Bose–Hubbard model on the nbo net at filling 1

Each site of the infinite nbo net (the face and edge centres of a cubic lattice, with square-planar bonds) holds any number of bosons, n = b†b. A site has 4 neighbours.
H = −Σ_⟨ij⟩ K_ij + Σ u_i, with K_ij = b_i†b_j + h.c. and u = 2n(n − 1).
Bound e, the lowest energy per site at mean density ⟨n⟩ = 1.

Bounds and percentage ranges are rounded outwards (lower ends down, upper ends up). Gaps and other percentages come from the printed numbers.

Anderson's bound writes H as a sum of overlapping cluster Hamiltonians h, each at least its lowest level. A chemical potential handles the density: replacing u by v = u + 0.4n shifts e by 0.4. Each h conserves N = Σ n, so small N can be diagonalized (levels at or near the minimum are rounded down, to certified floors). For the tail of large N, h is bounded by a sum of one-site floors, since ±K_ij ≤ n_i + n_j.
A bond has h = −K₁₂ + ¼(v₁ + v₂). On |1, 1⟩, |2, 0⟩ (symmetrized) it is [0.2, −2; −2, 1.2]. For N = 0…4 the lowest levels are 0, −0.9, −1.3616, −1.346, −0.847. For whole n the floor is 0.5n² − 1.4n ≥ n − 2.8 on each end, so h ≥ N − 5.6, which is at least −0.6 from N = 5 on. So e ≥ −0.4 + 2 × (−1.3616) ≥ −3.124.

For the star of bonds around a site, let h be 0.59u + 0.38n at the centre, plus the mean of 0.41u + 0.9n − 2K over its 4 neighbours. For N = 0…10 the lowest levels are 0, −0.7, −1.096, −1.334, −1.448, −1.4508, −1.345, −1.134, −0.818, −0.4, 0.121. For whole n the floor is 1.18n² − 2.8n ≥ 0.6n − 2.22 on the centre and 0.205n² − 0.48n ≥ 0.6n − 1.395 on each of 4 tips, so h ≥ 0.6N − 7.8, which is at least −1.2 from N = 11 on. The stars add up to H with u replaced by u + 1.28n, so e ≥ −1.28 − 1.4508 ≥ −2.731.

Trial states bound e from above. The best Gutzwiller product of one-site states that was found has probabilities P(0), P(1), … ≈ 0.262, 0.506, 0.202, 0.028, 0.002, <0.001, … with |⟨b⟩| = 0.96. From its unrounded amplitudes, on-site energy 1.181 and hopping −3.688 give e ≤ −2.507. Products of clusters of 2 sites, holding 1/4 of the bonds, give −2.519. Those of 4 sites, holding 3/8 of the bonds, give −2.526.

In the table, a cluster's bonds first have equal weights within a class, each with its share of its ends. Then each u, n and bond gets its own weight. The chemical potential is optimized for every entry. Sectors up to the listed N are certified one by one, on symmetric states, which hold the lowest level by Perron–Frobenius. A double star is a bond and every bond that touches it. Gaps from the reweighted bounds to −2.526 are relative to T = 3.69, the size of the hopping energy in the cluster product.
clusters | sites | N ≤ | states in the largest sector | e ≥ (equal) | e ≥ (reweighted) | gap | seconds
bonds | 2 | 24 | 13 | −3.124 | −3.124 | 16% | 0.09
stars | 5 | 13 | 194 | −2.736 | −2.731 | 5.6% | 0.3
hexagons | 6 | 15 | 1353 | −2.742 | −2.742 | 5.9% | 0.3
double stars | 8 | 19 | 20449 | −2.682 | −2.665 | 3.8% | 4

Once averaged over the lattice's symmetries, a state has the same ⟨n⟩, ⟨u⟩ and ⟨K⟩ throughout each class, and reweighting exploits that. The optimum of the equally weighted double stars has these uncertified averages:
part | averages | its best share of the class's u or K
α: 2 sites of degree 4 | ⟨n⟩ = 1.00, ⟨u⟩ = 1.094 | 0.70
β: 6 sites of degree 1 | ⟨n⟩ = 1.00, ⟨u⟩ = 1.002 | 0.30
1 bond α–α | ⟨K⟩ = 1.79 | 0.29
6 bonds α–β | ⟨K⟩ = 1.88 | 0.71
After reweighting, ⟨u⟩ = 1.070 on sites and ⟨K⟩ = 1.87 on bonds. Leaving the weights of n, of u or of the bonds unoptimized gives −2.665, −2.675 or −2.679. With all weights free, also making equivalent sites agree on every P(n) up to n = 4 adds nothing visible. At the reweighted optimum (−2.665) the 8-site cluster has N = 8, and P(n) ≈ 0.244, 0.533, 0.201, 0.021, 0.001, <0.001, … on a site of degree 4, against 0.259, 0.511, 0.202, 0.026, 0.002, <0.001, … in the cluster product. Thus −2.665 ≤ e ≤ −2.526, and the Gutzwiller bound is too high by 0.51% to 4.3% of T.

With the hopping scaled by s, using reweighted stars:
s | e ≥ | Gutzwiller e ≤ | its largest |⟨b⟩|
1/4 | −0.219 | −0.082 | 0.67
1/2 | −0.929 | −0.755 | 0.89
3/4 | −1.805 | −1.602 | 0.94
5/4 | −3.682 | −3.440 | 0.97
3/2 | −4.646 | −4.391 | 0.98
2 | −6.597 | −6.321 | 0.99
As e is concave in s, the true hopping energy at s = 1 is at least (−6.597 + 2.526)/1 = −4.071 and at most (−2.526 + 0.929)/0.5 = −3.194.